HeH²⁺ in a hard spheroid

Let r₁ and r₂ be the distances from z = −1 and z = 1 on the axis. An electron is kept to r₁ + r₂ < 6, with ψ = 0 on the boundary and H = −½∇² − 1/r₁ − 2/r₂, in atomic units. Enclose E, the lowest level with L_z = 0, in the 3D continuum.

Bounds are rounded outwards (lower ones down, upper ones up), as are the least and greatest ratios before they are added. Gaps come from the printed numbers.

Removing the wall and merging the charges gives E ≥ −9/2.

With ξ, η = (r₁ ± r₂)/2 and ψ = f(ξ)g(η), 2r₁r₂(H − ε)ψ/ψ = α(ξ) + β(η), where
  αf = (1 − ξ²)f″ − 2ξf′ − (2εξ² + 6ξ)f,
  βg = (η² − 1)g″ + 2ηg′ + (2εη² − 2η)g.
For positive f and g that vanish at the wall, min α + min β ≥ 0 proves E ≥ ε, and max α + max β ≤ 0 proves E ≤ ε, since (H − ε)ψ/ψ then has one sign (Barta). Put ξ = 1 + 2t in f and η = 1 − 2t in g, with derivatives in t from now on. When a quotient's numerator and denominator are expanded in t^j(1 − t)^(n − j), it is a weighted mean of the ratios of their coefficients.

At ε = −3:
  αf = −(t + t²)f″ − (1 + 2t)f′ + (12t + 24t²)f, and a finite α needs f″(1) = −(3/2)f′(1),
  f = (1 − t)(54 − 180t + 290t² − 272t³ + 153t⁴ − 47t⁵ + 6t⁶) = 54 − 234t + 470t² − 562t³ + 425t⁴ − 200t⁵ + 53t⁶ − 6t⁷,
  α = (234 − 530t + 196t² + 164t³ + 1200t⁴ − 3096t⁵ + 2772t⁶ − 1056t⁷ + 144t⁸)/(54 − 180t + 290t² − 272t³ + 153t⁴ − 47t⁵ + 6t⁶),
  with ratios 234/54 ≈ 4.333, 1342/252 ≈ 5.325, 3038/542 ≈ 5.605, 3314/712 ≈ 4.654, 2790/623 ≈ 4.478, 1818/369 ≈ 4.927, 686/145 ≈ 4.731, 158/35 ≈ 4.514, 28/4 ≈ 7.000.
  βg = −(t − t²)g″ − (1 − 2t)g′ − (8 − 28t + 24t²)g,
  g = 13 − 49t + 89t² − 96t³ + 65t⁴ − 26t⁵ + 5t⁶,
  β = (−55 + 302t − 998t² + 2244t³ − 3394t⁴ + 3372t⁵ − 2118t⁶ + 764t⁷ − 120t⁸)/(13 − 49t + 89t² − 96t³ + 65t⁴ − 26t⁵ + 5t⁶),
  with ratios −55/13 ≈ −4.231, −138/55 ≈ −2.509, −424/110 ≈ −3.855, −482/137 ≈ −3.518, −424/115 ≈ −3.687, −234/67 ≈ −3.493, −94/27 ≈ −3.481, −26/7 ≈ −3.714, −3/1 ≈ −3.000.
Since 4.33 − 4.24 > 0, E ≥ −3.

At ε = −2:
  αf = −(t + t²)f″ − (1 + 2t)f′ − (2 − 4t − 16t²)f,
  f = (1 − t)(26 − 62t + 74t² − 50t³ + 19t⁴ − 3t⁵) = 26 − 88t + 136t² − 124t³ + 69t⁴ − 22t⁵ + 3t⁶,
  α = (36 − 52t + 40t² − 192t³ + 520t⁴ − 592t⁵ + 292t⁶ − 48t⁷)/(26 − 62t + 74t² − 50t³ + 19t⁴ − 3t⁵),
  with ratios 36/26 ≈ 1.385, 200/120 ≈ 1.667, 484/248 ≈ 1.952, 488/300 ≈ 1.627, 372/229 ≈ 1.624, 192/110 ≈ 1.745, 40/31 ≈ 1.290, 4/4 ≈ 1.000.
  βg = −(t − t²)g″ − (1 − 2t)g′ − (6 − 20t + 16t²)g,
  g = 10 − 32t + 51t² − 49t³ + 30t⁴ − 11t⁵ + 2t⁶,
  β = (−28 + 124t − 359t² + 758t³ − 1101t⁴ + 1048t⁵ − 628t⁶ + 216t⁷ − 32t⁸)/(10 − 32t + 51t² − 49t³ + 30t⁴ − 11t⁵ + 2t⁶),
  with ratios −28/10 ≈ −2.800, −100/48 ≈ −2.083, −275/107 ≈ −2.570, −360/145 ≈ −2.483, −316/130 ≈ −2.431, −184/79 ≈ −2.329, −75/32 ≈ −2.344, −20/8 ≈ −2.500, −2/1 ≈ −2.000.
Since 1.96 − 2.00 < 0, E ≤ −2.

Polynomials fitted to flatten α and β do better, and are checked exactly. Numerical solutions guide the fits and each ε. The ranges are taken at ε ≈ E, and gaps are relative to the free level's binding 2 for charge 2. Degrees 2, 3 and 4 gave no enclosure.
degree | range of α | range of β | lower | upper | relative gap | seconds
6 | 0.24 | 0.034 | −2.60 | −2.43 | 0.085 | 0.2
8 | 0.0032 | 8.1e-4 | −2.5012 | −2.4989 | 0.0012 | 0.2
11 | 3.7e-5 | 1.4e-6 | −2.500000 | −2.499978 | 1.1e-5 | 0.2
15 | 4.1e-8 | 7.3e-11 | −2.499989802 | −2.499989780 | 1.1e-8 | 0.3
α and β approach the separation constants 3.143 and −3.143 (uncertified).

Scaling the wall and both foci together:
focus's z | lower | upper
0.7 | −2.6521 | −2.6520
0.9 | −2.5490 | −2.5489
1 | −2.5000 | −2.4999
1.4 | −2.3594 | −2.3593